Ground-state energy of soft matter in 8 dimensions with the dome-shaped repulsion max(0, 1 − (r/2.4)²)²

Identical classical particles lie in 8 dimensions at mean density 1, with the pair energy v(r) = max(0, 1 − (r/2.4)²)². They may coincide. Bound e₀, the infimum of the energy per particle e over all periodic configurations, with any cell and any number of particles in it.

Bounds are rounded outwards (lower ones down, upper ones up). Unless stated otherwise, gaps come from the printed bounds, and shares of the gap are rounded so that they add up.

Poisson summation gives, for any smooth and rapidly falling radial h,
e = [ĥ(0) − h(0)]/2 + ½ Σ n (v − h)(r) + ½ Σ m ĥ(k),
where n is the mean number of partners at distance r, m ≥ 0 is the Bragg intensity at |k| > 0 (1 for each reciprocal vector of a lattice), and transforms use exp(−2πik·x). The first term is Cohn and Kumar's bound if h ≤ v and ĥ ≥ 0. Numerically v̂(0) = 297.8, and v̂ dips to −1.6 at k = 0.74, so h = v isn't allowed. The E₈ crystal has its first Bragg shell at 1.414, and putting that at the dip would take (1.414/0.74)⁸ = 178 particles per site.

The best trial crystal from a wider scan, and four of its rivals, with each pair on a site costing v(0) = 1. Both v and e use the unrounded r, and e covers all shells, with the tail bounded.
crystal | per site | first three r (n) on other sites | v(r) | e, at most
E₈ | 66 | 2.388 (15840), 3.377 (142560), 4.135 (4.44×10⁵) | 0.000107, 0, 0 | 33.34399
E₈ | 67 | 2.392 (16080), 3.383 (144720), 4.143 (4.50×10⁵) | 4.35×10⁻⁵, 0, 0 | 33.3498
E₈ | 65 | 2.383 (15600), 3.37 (140400), 4.128 (4.37×10⁵) | 0.000199, 0, 0 | 33.550
E₈ | 68 | 2.397 (16320), 3.389 (146880), 4.151 (4.57×10⁵) | 8.46×10⁻⁶, 0, 0 | 33.570
E₈ | 64 | 2.378 (15360), 3.364 (138240), 4.12 (4.30×10⁵) | 0.000321, 0, 0 | 33.963
Thick alternating slabs of two crystals do better: E₈ with 67 per site (volume 0.99 per particle, e ≤ 33.66407) and E₈ with 66 per site (volume 1.01 per particle, e ≤ 32.98905). The lever rule gives them 1/2 and 1/2 of the particles, so e₀ ≤ 33.32656.

A certificate of degree 3. With x = 0.4πr² and y = πk²/0.4, the transform takes x, x², x³ times e⁻ˣ to 4 − y, 20 − 10y + y², 120 − 90y + 18y² − y³ times 0.4^(−4) e⁻ʸ. So
h = (0.994 + 0.0277x + 0.15x² − 0.024x³) e⁻ˣ has
ĥ = 0.4^(−4) (1.2248 + 0.6323y − 0.282y² + 0.024y³) e⁻ʸ.
Interval arithmetic proves h ≤ v and ĥ ≥ 0. It's nearly tight at r = 0 (v = 1.000, h = 0.9940), r = 2.39 (v = 6.916×10⁻⁵, h = 3.452×10⁻⁵) and k = 0.91 (ĥ = 0.00066). With ĥ(0) = 47.844 it gives e₀ ≥ 23.4.

Higher degrees, verified in the same way, with the best of five widths. Gaps are relative to the upper bound. The shells (uncertified) are the first with a weight over 0.001 in the relaxed optimum, the cheapest n, m ≥ 0 that obey Poisson's formula to that degree. No configuration need have them.
degree | x/πr² | r (n) | k (m) | lower bound | gap | seconds (for that width)
3 | 0.4 | 0 (47.4), 2.395 (1.86×10⁴) | 0.908 (381) | 23.85 | 28% | 0.03
7 | 0.4 | 0 (60), 2.392 (1.68×10⁴), 3.572 (3.33×10⁵) | 0.855 (271), 1.255 (3983) | 30.36 | 8.9% | 0.04
15 | 0.5 | 0 (65.1), 2.39 (1.60×10⁴), 3.395 (155027) | 0.838 (242), 1.189 (2293) | 33.078 | 0.75% | 0.07
27 | 0.5 | 0 (65.5), 2.39 (1.60×10⁴), 3.38 (143922) | 0.837 (240), 1.184 (2165) | 33.3068 | 0.059% | 0.1
41 | 0.5 | 0 (65.5), 2.39 (1.60×10⁴), 3.38 (143594) | 0.837 (240), 1.184 (2160) | 33.31876 | 0.023% | 0.3
So 33.31876 ≤ e₀ ≤ 33.32656.

The gap, from unrounded values, shell by shell in the best trial state (within a slab, m is multiplied by its density):
crystal, per site | shell | n or m | share of gap
E₈, 67 | r = 0 | 66 | 1.6%
E₈, 67 | r = 2.389 | 16080 | 13.6%
E₈, 67 | k = 0.837 | 242 | 0.3%
E₈, 67 | k = 1.184 | 2182 | 0.2%
E₈, 66 | r = 0 | 65 | 1.6%
E₈, 66 | r = 2.391 | 15840 | 22.3%
E₈, 66 | k = 0.837 | 238 | 0.6%
E₈, 66 | k = 1.183 | 2139 | 0.2%
The density difference between the slabs, which is intensity near k = 0, supplies 43.4%. Farther shells supply 16.2%.

The last h also proves e₀ ≥ 33.818758ρ − 0.499998 at every density ρ. If no two particles are closer than r₀, h ≤ v is only needed beyond it, and degree 41 gives e ≥ 33.3466 for r₀ = 0.05. So no configuration that keeps all particles 0.05 apart can reach e₀.